Density-matrix bounds for H₂SiF along its umbrella motion at Si, (7e, 7o)

The model geometry is Cs, with these bond lengths in Å: Si–F 1.63; each Si–H 1.50. Angles: H1–Si–H2 111°, H1–Si–F 108°. The three bonds of Si make equal angles θ with a plane through it, and are tilted rigidly, at fixed azimuths, to θ = 0°, 10°, 15°, 20°, 25°, 30° and 40°. At each point H is the Coulomb Hamiltonian of 7 electrons in the 7 natural orbitals of a ²A′ CASSCF/cc-pVDZ solution, with 9 inner orbitals (7 a′, 2 a″) kept full. This finite model is defined by its integrals in double precision, and its lower bounds say nothing about the continuum.

Orbitals at 20° (Cs labels; main atomic weights; outer means beyond the valence shells):
1 (a′): σ(Si–F); F 2p 49%, Si 3s 31%
2 (a′): σ(Si–H); H 1s 35%, F 2p 26%, Si 3p 18%
3 (a″): σ(Si–H); H 1s 60%, Si 3p 37%
4 (a′): on Si; Si 3p 68%, Si 3s 21%
5 (a′): σ*(Si–H); H 1s 41%, Si 3s 29%
6 (a″): σ*(Si–H); Si 3p 51%, H 1s 38%
7 (a′): partly outer

E(θ) is H's lowest doublet eigenvalue, in millihartree (mEh) from −389.537 hartree. The correlation energy will mean its depth below Φ, the high-spin determinant of these orbitals with most weight in that state. How do the lower bounds hold up along this path, and what do they prove about its shape?

Energy bounds are rounded outwards (lower ones down, upper ones up). The gaps and percentages that follow come from the printed numbers.

⟨H⟩ is linear in the one- and two-electron density matrices (the moments), so its minimum under conditions that every state obeys is a lower bound, here certified in interval arithmetic. The minimizing moments are called the optimum. With annihilators a, occupations n = a†a and their total N, ⟨B†B⟩ ≥ 0 for any linear combination B of monomials aa (D), a†a† (Q) or a†a (G). For aaa (T1) or a†aa (T2), the three-electron terms cancel in ⟨B†B + BB†⟩ ≥ 0. With S_z = S = 1/2, the sum rules are ⟨X(N↑ − 4)⟩ = ⟨X(N↓ − 3)⟩ = ⟨XS₊⟩ = 0 for X = 1 or a†a.

Full CI gives the trial state Ψ (²A′), which is numerically exact, so the gaps below are the lower bounds' own slack.
θ | natural occupations | weight of Φ | correlation energy | E ≤
0° | 1.99 1.97 1.97 1.00 0.05 0.02 0.01 | 0.96 | 54.6 | −20.074
10° | 1.99 1.98 1.97 1.00 0.03 0.02 0.01 | 0.97 | 48.8 | −36.422
15° | 1.99 1.98 1.97 1.00 0.03 0.02 0.01 | 0.97 | 47.2 | −44.285
20° | 1.99 1.98 1.98 1.00 0.02 0.02 0.01 | 0.97 | 46.6 | −47.059
25° | 1.99 1.98 1.97 1.00 0.02 0.02 0.01 | 0.97 | 47.1 | −43.591
30° | 1.99 1.98 1.97 1.00 0.02 0.02 0.01 | 0.97 | 48.8 | −33.033
40° | 1.99 1.97 1.96 1.01 0.03 0.02 0.02 | 0.96 | 55.8 | 13.225

Lower bounds, with each gap as a share of the correlation energy:
θ | DQ | DQG | DQG+T1 | DQG+T1+T2
0° | −55.6 (65%) | −22.75 (4.9%) | −20.472 (0.73%) | −20.088 (0.026%)
10° | −69.6 (68%) | −39.06 (5.4%) | −36.806 (0.79%) | −36.435 (0.027%)
15° | −76.7 (69%) | −46.94 (5.6%) | −44.659 (0.79%) | −44.298 (0.028%)
20° | −79.2 (69%) | −49.67 (5.6%) | −47.408 (0.75%) | −47.070 (0.024%)
25° | −75.8 (68%) | −46.10 (5.3%) | −43.908 (0.67%) | −43.601 (0.021%)
30° | −67.0 (70%) | −35.44 (4.9%) | −33.345 (0.64%) | −33.044 (0.023%)
40° | −33.5 (84%) | 10.58 (4.7%) | 12.815 (0.73%) | 13.206 (0.034%)
mean seconds | 0.5 | 0.7 | 1.3 | 9.2

Next is the DQG optimum, uncertified. An eigenvalue is the least value of a condition's mean square over B with coefficients of norm 1 (– if above −10⁻⁵).
θ | DQG gap | largest difference from Ψ's occupations | T1 eigenvalue | T2 eigenvalue | gap closed by T1
0° | 2.676 | 0.0023 | −0.0037 | −0.0063 | 85%
10° | 2.638 | 0.0018 | −0.0032 | −0.0051 | 85%
15° | 2.655 | 0.0019 | −0.0032 | −0.0047 | 86%
20° | 2.611 | 0.0020 | −0.0034 | −0.0047 | 87%
25° | 2.509 | 0.0023 | −0.0035 | −0.0049 | 87%
30° | 2.407 | 0.0025 | −0.0035 | −0.0051 | 87%
40° | 2.645 | 0.0043 | −0.0040 | −0.0062 | 84%

At 0°, where the DQG gap is largest in mEh, Ψ has the leading weights |2221000⟩ 0.958, |2111110⟩ 0.0090, |2201200⟩ 0.0082 (digits are occupations of that point's natural orbitals, in order). The DQG optimum violates T1, for example on orbitals 3 [σ(Si–H)] and 4 [Si 3pπ]. For B = a₄↓a₄↑a₃↓ (braces are anticommutators), {B†, B} = n₃↓n₄↑n₄↓ + (1−n₃↓)(1−n₄↑)(1−n₄↓) = 1 − n₃↓ − n₄↑ − n₄↓ + n₃↓n₄↑ + n₃↓n₄↓ + n₄↑n₄↓ has the rounded mean 0.0000 in Ψ, but −0.0018 in that optimum. Alone, this inequality gives E ≥ −22.70, closing 1.9% of the gap.

That optimum also violates T2, for example on orbitals 4 [Si 3pπ], 5 [σ*(Si–H)] and 7 [partly outer]. For B = a†₄↓a₇↑a₅↑, {B†, B} = (1−n₄↓)n₅↑n₇↑ + n₄↓(1−n₅↑)(1−n₇↑) = n₄↓ − n₄↓n₅↑ − n₄↓n₇↑ + n₅↑n₇↑ has the mean 0.0010 in Ψ, but −0.0019 in that optimum. Alone, this inequality gives E ≥ −22.73, closing 0.7% of the gap.

At 20°, Ψ has the leading weights |2221000⟩ 0.972, |2111110⟩ 0.0047, |2201200⟩ 0.0033. The DQG optimum violates T1, for example on orbitals 3 [σ(Si–H)], 4 [on Si] and 5, 6 [σ*(Si–H)]. Take B₁ = a₆↓a₄↓a₃↑ and B₂ = a₆↓a₅↓a₃↑.
rounded mean of | Ψ | DQG
{B₁†, B₁} = n₃↑n₄↓n₆↓ + (1−n₃↑)(1−n₄↓)(1−n₆↓) = 1 − n₃↑ − n₄↓ − n₆↓ + n₃↑n₄↓ + n₃↑n₆↓ + n₄↓n₆↓ | 0.0056 | 0.0034
{B₂†, B₂} = n₃↑n₅↓n₆↓ + (1−n₃↑)(1−n₅↓)(1−n₆↓) | 0.0026 | 0.0020
{B₁†, B₂} = [n₃↑n₆↓ − (1−n₃↑)(1−n₆↓)]a†₄↓a₅↓ = −(1 − n₃↑ − n₆↓)a†₄↓a₅↓ | −0.0033 | −0.0038
In the last column the cross term's size exceeds the Cauchy–Schwarz limit √(0.0034×0.0020) = 0.0026. For B = B₁ + B₂, ⟨B†B + BB†⟩ = 0.0034 + 0.0020 − 2×0.0038 = −0.0022, against 0.0016 in Ψ. Alone, this 2×2 block gives E ≥ −49.63, closing 1.5% of the gap.

That optimum also violates T2, for example on orbitals 1 [σ(Si–F)] and 2, 3 [σ(Si–H)]. Take B₁ = a†₃↑a₃↓a₁↓ and B₂ = a†₃↑a₃↓a₂↓.
rounded mean of | Ψ | DQG
{B₁†, B₁} = n₁↓(1−n₃↑)n₃↓ + (1−n₁↓)n₃↑(1−n₃↓) = n₃↑ − n₁↓n₃↑ + n₁↓n₃↓ − n₃↑n₃↓ | 0.0033 | 0.0035
{B₂†, B₂} = n₂↓(1−n₃↑)n₃↓ + (1−n₂↓)n₃↑(1−n₃↓) | 0.0012 | 0.0004
{B₁†, B₂} = [(1−n₃↑)n₃↓ − n₃↑(1−n₃↓)]a†₁↓a₂↓ = −(n₃↑ − n₃↓)a†₁↓a₂↓ | −0.0017 | −0.0019
In the last column the cross term's size exceeds the Cauchy–Schwarz limit √(0.0035×0.0004) = 0.0012. For B = B₁ + 2B₂, ⟨B†B + BB†⟩ = 0.0035 + 4×0.0004 − 4×0.0019 = −0.0025, against 0.0013 in Ψ. Alone, this 2×2 block gains next to nothing.

At 40°, Ψ has the leading weights |2221000⟩ 0.959, |2111110⟩ 0.0085, |2201200⟩ 0.0060. The DQG optimum violates T1, for example on orbitals 3 [σ(Si–H)], 4 [on Si] and 5, 6 [σ*(Si–H)]. Take B₁ = a₆↓a₅↓a₃↑ and B₂ = a₅↓a₄↓a₃↑.
rounded mean of | Ψ | DQG
{B₁†, B₁} = n₃↑n₅↓n₆↓ + (1−n₃↑)(1−n₅↓)(1−n₆↓) = 1 − n₃↑ − n₅↓ − n₆↓ + n₃↑n₅↓ + n₃↑n₆↓ + n₅↓n₆↓ | 0.0055 | 0.0051
{B₂†, B₂} = n₃↑n₄↓n₅↓ + (1−n₃↑)(1−n₄↓)(1−n₅↓) | 0.0052 | 0.0015
{B₁†, B₂} = −[n₃↑n₅↓ − (1−n₃↑)(1−n₅↓)]a†₆↓a₄↓ = (1 − n₃↑ − n₅↓)a†₆↓a₄↓ | 0.0050 | 0.0051
In the last column the cross term's size exceeds the Cauchy–Schwarz limit √(0.0051×0.0015) = 0.0028. For B = B₁ − B₂, ⟨B†B + BB†⟩ = 0.0051 + 0.0015 − 2×0.0051 = −0.0036, against 0.0007 in Ψ. Alone, this 2×2 block, the better of two tried, gives E ≥ 10.63, closing 1.9% of the gap.

One point's lower bound and another's upper bound enclose E(0°) − E(20°), which the trial energies put at 26.985.
conditions | at least | at most | width over that
DQG | −22.75 − (−47.059) = 24.309 | −20.074 − (−49.67) = 29.596 | 20%
DQG+T1 | −20.472 − (−47.059) = 26.587 | −20.074 − (−47.408) = 27.334 | 2.8%
DQG+T1+T2 | −20.088 − (−47.059) = 26.971 | −20.074 − (−47.070) = 26.996 | 0.093%
DQG proves that 20° is the lowest of these points in this orbital space, whereas DQ cannot rule out 0°, 10°, 15°, 25° or 30°.